An electron in a plane with charges 2 and −1 at a separation of 0.15: a short moment bootstrap, with its complete proof

An electron moves in the xz plane around two fixed point charges on the z axis: A, of charge 2, at z = −0.075, and B, of charge −1, at z = 0.075. Its distances are a from A and b from B. E is the ground-state energy. In atomic units, without the constant Coulomb energy between A and B,
  H = −∇²/2 + V, with V = 1/b − 2/a.
A large variational calculation gives E ≈ −3.18031 (computed), and the continuum starts at 0. The task is to bound E from below without a basis set, by a proof that can be checked by hand.

The configurations are |a − b| ≤ 0.15 ≤ a + b. Let c = (a² + b² − 0.0225)/(2ab), the cosine of the angle between the directions to A and B. The lowest state is unique and has no nodes, so it is a function of a and b. With Δ = ∇²,
  |∇a|² = 1, |∇b|² = 1, ∇a·∇b = c, Δa = 1/a, Δb = 1/b.

Let ψ be the lowest state, ⟨X⟩ the mean of X with weight |ψ|², and g = ∇ ln ψ. For any function f, ⟨f(H − E)⟩ = 0, which after integrating by parts reads
  ⟨f|g|²/2 + f(V − E) − Δf/4⟩ = 0.
For any vector field Y, integrating by parts gives
  ⟨Y·g + div Y/2⟩ = 0,
where div(h∇v) = ∇h·∇v + hΔv. Here Y and ∇f must stay bounded near the charges, have no jumps, and grow at most like a power, so that no boundary term is left. The bootstrap keeps a few of these identities, forgets that they come from a wave function, and allows any probability distribution of the configuration and of g that satisfies them. The bound is the lowest energy of any allowed distribution. An identity that this distribution already satisfies can't improve it alone. One that it violates may not either, if other distributions tie with it. To prove a bound, add the identities with multipliers, so that f and Y become sums. Completing the square in g gives
  ⟨f(V − E) − Δf/4 + div Y/2 − |Y|²/(2f)⟩ ≤ 0, provided that f ≥ 0.
So if the function in these brackets is nowhere negative with E₀ in place of E, then (E − E₀)⟨f⟩ ≥ 0, and E ≥ E₀. “Proved” means that this was verified rigorously for all configurations by Bernstein subdivision. Proved bounds are rounded outwards. Limits are for ε → 0⁺, and a vanishing probability can still add to a mean that is large there. The distributions are rounded, so they meet even the kept identities only to within about 3% of their terms.

Each round scans a list of 18 simple identities for single additions, taking each f with its matching Y. It also looks for groups, by adding all the identities up to some degree and, if they gain, dropping the least useful in turn. It sets aside additions that gain too little, are numerically doubtful, or would make more than 9 identities in all. Of the rest it keeps the one with the largest estimate of ln(old gap/new gap)/(n + 1), even if another has a better bound. Here n is the number of identities added, and the gap is to the computed E. Any other additions shown are picked afterwards, and only if their bounds are worse and don't nearly tie. The tests on the distributions also come afterwards, and play no part in the choice.

Start with (1), (2) and (3):
  (1) f = 1: ⟨|g|²⟩/2 + ⟨1/b⟩ − 2⟨1/a⟩ − E = 0.
  (2) Y = ∇a: ⟨∇a·g⟩ + ⟨1/a⟩/2 = 0.
  (3) Y = ∇b: ⟨∇b·g⟩ + ⟨1/b⟩/2 = 0.
With f = 1 and Y = 4.1∇a − 0.8∇b, E ≥ −5.5 is proved.
The allowed distribution with the lowest energy is about this one (computed), which no wave function has:
  probability 0.74 at a = 1/ε, b = 1/ε + 0.15 (far away, on the axis, on the side of A), with g = −4.1∇a + 0.8∇b
  probability 0.26 at a = 0.035, b = 0.115 (between A and B, on the side of A), with g = −4.1∇a + 0.8∇b

Round 1. Some of the candidate identities, tested on this distribution with E = −5.5:
  (4) f = b: ⟨b|g|²⟩/2 − ⟨1/b⟩/4 + 1 − 2⟨b/a⟩ − E⟨b⟩ = 0.
    Here the left side tends to +∞.
  (5) f = ab: ⟨ab|g|²⟩/2 − ⟨a/b⟩/4 − ⟨b/a⟩/4 + ⟨a⟩ − 2⟨b⟩ − ⟨c⟩/2 − E⟨ab⟩ = 0.
    Here the left side tends to +∞.
  (6) Y = ab∇a: ⟨ab∇a·g⟩ + ⟨b⟩ + ⟨ac⟩/2 = 0.
    Here the left side tends to −∞.
  (7) Y = ab∇b: ⟨ab∇b·g⟩ + ⟨a⟩ + ⟨bc⟩/2 = 0.
    Here the left side tends to −∞.
  (8) f = a²: ⟨a²|g|²⟩/2 − 1 + ⟨a²/b⟩ − 2⟨a⟩ − E⟨a²⟩ = 0.
    Here the left side tends to +∞.
  (9) Y = a²∇a: ⟨a²∇a·g⟩ + 3⟨a⟩/2 = 0.
    Here the left side tends to −∞.
  (10) Y = a²∇b: ⟨a²∇b·g⟩ + ⟨a²/b⟩/2 + ⟨ac⟩ = 0.
    Here the left side tends to −∞.
Adding identities to those kept so far would give (computed):
  (4): E ≥ −4.01
  (5), (6) and (7): E ≥ −4.11
  (8), (9) and (10): E ≥ −4.20
Keep (4). The optimum is near f = 1 + 0.511b and Y = 4.43∇a − 0.659∇b.
The search goes on, and adds identities in one more round. A short proof is then sought for each round in turn, from the last back, and this is the latest round that gives one. The best bound proved along the way, by Bernstein subdivision, is E ≥ −3.59, with f = 1 − 0.5a + 0.77b and Y = 4.212∇a + (−0.86 − 1.6a + 1.3b)∇b.

No short proof is found for E₀ = −4.1, so settle for E₀ = −4.3. Try larger and larger scales for the multipliers, rounding them to whole numbers one at a time and optimizing the rest again. The shortest proof found has f = 7 + 4b and Y = 32∇a − 5∇b. Then
  Δf = 4/b
  div Y = 32/a − 5/b
  |Y|² = 1049 − 320c
  U = f(V − E₀) − Δf/4 + div Y/2 = 2/a + 3.5/b + 34.1 − 8b/a + 17.2b
No term of f is negative, so it remains to show that 2fU ≥ |Y|². Multiply by D = 5ab, which is positive:
  2DU = 35a + 20b + 341ab − 80b² + 172ab²
  D|Y|² = 18 − 800a² + 5245ab − 800b²
  N = D(2fU − |Y|²) = −18 + 245a + 140b + 800a² − 2718ab + 320b² + 2568ab² − 320b³ + 688ab³
Put a = 3v/20 + w and b = 3/20 − 3v/20 + w, with 0 ≤ v ≤ 1 and w ≥ 0. Then
  N = 9.12 − 47.5497v + 111.802w + 64.7361v² + 187.2vw − 925.16w² + 10.7919v³ − 86.346v²w − 287.64vw² + 2557.6w³ − 0.3483v⁴ + 4.644v³w − 206.4vw³ + 688w⁴
Rounding each coefficient down gives N ≥ 0.05Q, where
  Q = 182 − 960v + 2200w + 1280v² + 3600vw − 18600w² + 200v³ − 1740v²w − 5800vw² + 50000w³ − 7v⁴ + 92v³w − 4200vw³ + 13600w⁴
    = 20(2 − 5v)² + (1 − 4w)²(5 + 1400w + 822vw + 850vw²) + 210w(2 − 9w)² + 3(1 − 3v)²(32 + 5v) + (1 − v)(1740vw + 74w² + 7v³ + 10552w³ + 13600w⁴) + 1 + v + 6v² + 1038vw + 6w² + 58v³ + 38w³ + 92v³w
In the final forms, every term is a product of squares and of factors that are nonnegative in the allowed ranges, so N ≥ 0 everywhere, and E ≥ −4.3.